Stacking of close-packed layers, with J₁, J₂, J₄ and K

An infinite stack of close-packed layers has each layer in position A, B or C, unlike the one below. Let σᵢ = +1 if the step to layer i is A→B, B→C or C→A, and −1 otherwise. The energy is the sum over i of w = −J₁σᵢ₋₁σᵢ − J₂σᵢ₋₂σᵢ − J₄σᵢ₋₄σᵢ − Kσᵢ₋₃σᵢ₋₂σᵢ₋₁σᵢ. Bound the least energy per layer, E₀, over all sequences, for (J₁, J₂, J₄, K) = (3, −2, −2, −2), (3, 4, −2, −5) and (2, −2, −1, −1).

Call a layer h if its two neighbours have the same position, and c otherwise. Then σ changes sign exactly at the h layers, so the letters fix every term. A sequence is a walk v → v′ on 8 states, the last three symbols, and w(x) is the cost of appending x. For any function u, u(v′) − u(v) telescopes, so E₀ ≥ min [w + u(v′) − u(v)] over all steps. Any cycle's mean cost is an upper bound, and the best u reaches the minimum mean cycle.

For (3, −2, −2, −2), no step is cheaper than appending c to hhh, so E₀ ≥ −3 − 2 − 2 − 2 = −9.

v | w(c) | w(h)
ccc | 3 | −3
cch | −5 | 5
chc | −5 | 5
chh | −5 | 5
hcc | −1 | 1
hch | −1 | 1
hhc | −1 | 1
hhh | −9 | 9

Write the state as abd, with c = +1 and h = −1. A linear program finds the best polynomial u of each degree.
Karp's algorithm finds the cycle (ccch) = 8H, which gives E₀ ≤ −7/2. Gaps are relative to the full range of the energy per layer, from the minimum to the maximum mean cycle, 25/2.
Degree 1, 3 coefficients: u = 3d/2 gives E₀ ≥ −6, a gap of 20%.
Degree 2, 6 coefficients: u = (6d − 2a − 3ad − 2bd)/4 gives E₀ ≥ −7/2. Then no excess Δ = w + u(v′) − u(v) + 7/2 is negative:

v | u | Δ(c) | Δ(h)
ccc | −1/4 | 13/2 | 0
cch | −3/4 | 0 | 15/2
chc | 3/4 | 0 | 13/2
chh | −7/4 | 7/2 | 8
hcc | 9/4 | 0 | 3/2
hch | −5/4 | 9/2 | 4
hhc | 13/4 | 3/2 | 0
hhh | −9/4 | 0 | 25/2

Δ vanishes along cch → chc → hcc → ccc → cch, which repeats (ccch), the polytype 8H with layers ABCABACB, so E₀ = (2J₄ − J₁)/2 = −7/2. No other cycle ties. A cheapest fault, …(ccch) cch (ccch)…, pays 3/2 on hcc → cch. Now vary J₂ alone. As E₀ is concave, certificates at the crossings and limits (not shown) prove the whole table.

a ground state | E₀ | range
(ch) = 4H | 4 + J₂ | J₂ ≤ −19/2
(cch) = 6H | (J₂ − 7)/3 | −19/2 ≤ J₂ ≤ −7/2
(ccch) = 8H | −7/2 | −7/2 ≤ J₂ ≤ 9/2
(c) = 3C | 1 − J₂ | J₂ ≥ 9/2

For (3, 4, −2, −5), no step is cheaper than appending c to chc, so E₀ ≥ −3 − 4 − 2 − 5 = −14.

v | w(c) | w(h)
ccc | 0 | 0
cch | 4 | −4
chc | −14 | 14
chh | −2 | 2
hcc | −4 | 4
hch | 8 | −8
hhc | −10 | 10
hhh | −6 | 6

Karp's algorithm finds the cycle (ccchh) = 5H, which gives E₀ ≤ −4. Gaps are relative to the full range, 15.
Degree 1, 3 coefficients: u = −3a/2 gives E₀ ≥ −11, a gap of 47%.
Degree 2, 6 coefficients: u = (2a + 3b + 3d + 2ab − 4ad + 5bd)/2 gives E₀ ≥ −4. Then no excess Δ = w + u(v′) − u(v) + 4 is negative:

v | u | Δ(c) | Δ(h)
ccc | 11/2 | 4 | 0
cch | 3/2 | 2 | 0
chc | −9/2 | 0 | 16
chh | 3/2 | 0 | 2
hcc | 11/2 | 0 | 4
hch | −13/2 | 14 | 4
hhc | −1/2 | 0 | 8
hhh | −5/2 | 0 | 10

Δ vanishes along chh → hhc → hcc → ccc → cch → chh, which repeats (ccchh), the polytype 5H with layers ABCAB, so E₀ = (3K − J₁ − J₂ − J₄)/5 = −4. No other cycle ties. A cheapest fault, …(ccchh) hccchh (ccchh)…, pays 2 on chh → hhh. Now vary J₂ alone.

a ground state | E₀ | range
(ch) = 4H | 7 + J₂ | J₂ ≤ −31/2
(cch) = 6H | (J₂ − 10)/3 | −31/2 ≤ J₂ ≤ −1/2
(ccch) = 8H | −7/2 | −1/2 ≤ J₂ ≤ 3/2
(ccchh) = 5H | (−16 − J₂)/5 | 3/2 ≤ J₂ ≤ 13/2
(ccchhh) = 12H | (−7 − J₂)/3 | 13/2 ≤ J₂ ≤ 19/2
(c) = 3C | 4 − J₂ | J₂ ≥ 19/2

For (2, −2, −1, −1), no step is cheaper than appending c to hhh, so E₀ ≥ −2 − 2 − 1 − 1 = −6.

v | w(c) | w(h)
ccc | 2 | −2
cch | −4 | 4
chc | −2 | 2
chh | −4 | 4
hcc | 0 | 0
hch | −2 | 2
hhc | 0 | 0
hhh | −6 | 6

Karp's algorithm finds the cycle (cch) = 6H, which gives E₀ ≤ −2. Gaps are relative to the full range, 8.
Degree 1, 3 coefficients: u = d gives E₀ ≥ −4, a gap of 25%.
Degree 2, 6 coefficients: u = d − a − bd gives E₀ ≥ −2. Then no excess Δ = w + u(v′) − u(v) + 2 is negative:

v | u | Δ(c) | Δ(h)
ccc | −1 | 4 | 0
cch | −1 | 0 | 4
chc | 1 | 0 | 4
chh | −3 | 4 | 8
hcc | 1 | 0 | 0
hch | 1 | 0 | 0
hhc | 3 | 0 | 0
hhh | −1 | 0 | 8

Δ vanishes along cch → chc → hcc → cch, which repeats (cch), the polytype 6H with layers ABCACB, so E₀ = (J₂ + J₄ + K − J₁)/3 = −2. Other cycles, such as (ccch) = 8H, have no excess either. In all, 5 steps on 4 states lie on such cycles. The largest eigenvalue of their adjacency matrix is the root 1.2207 of x⁴ − x − 1, whose logarithm, 0.199, is the residual entropy per layer. Now vary K alone.

a ground state | E₀ | range
(cchh) = 12R | 1 + K | K ≤ −4
(cch) = 6H | (K − 5)/3 | −4 ≤ K ≤ −1
(ccch) = 8H | −2 | −1 ≤ K ≤ 1
(ch) = 4H | −1 − K | K ≥ 1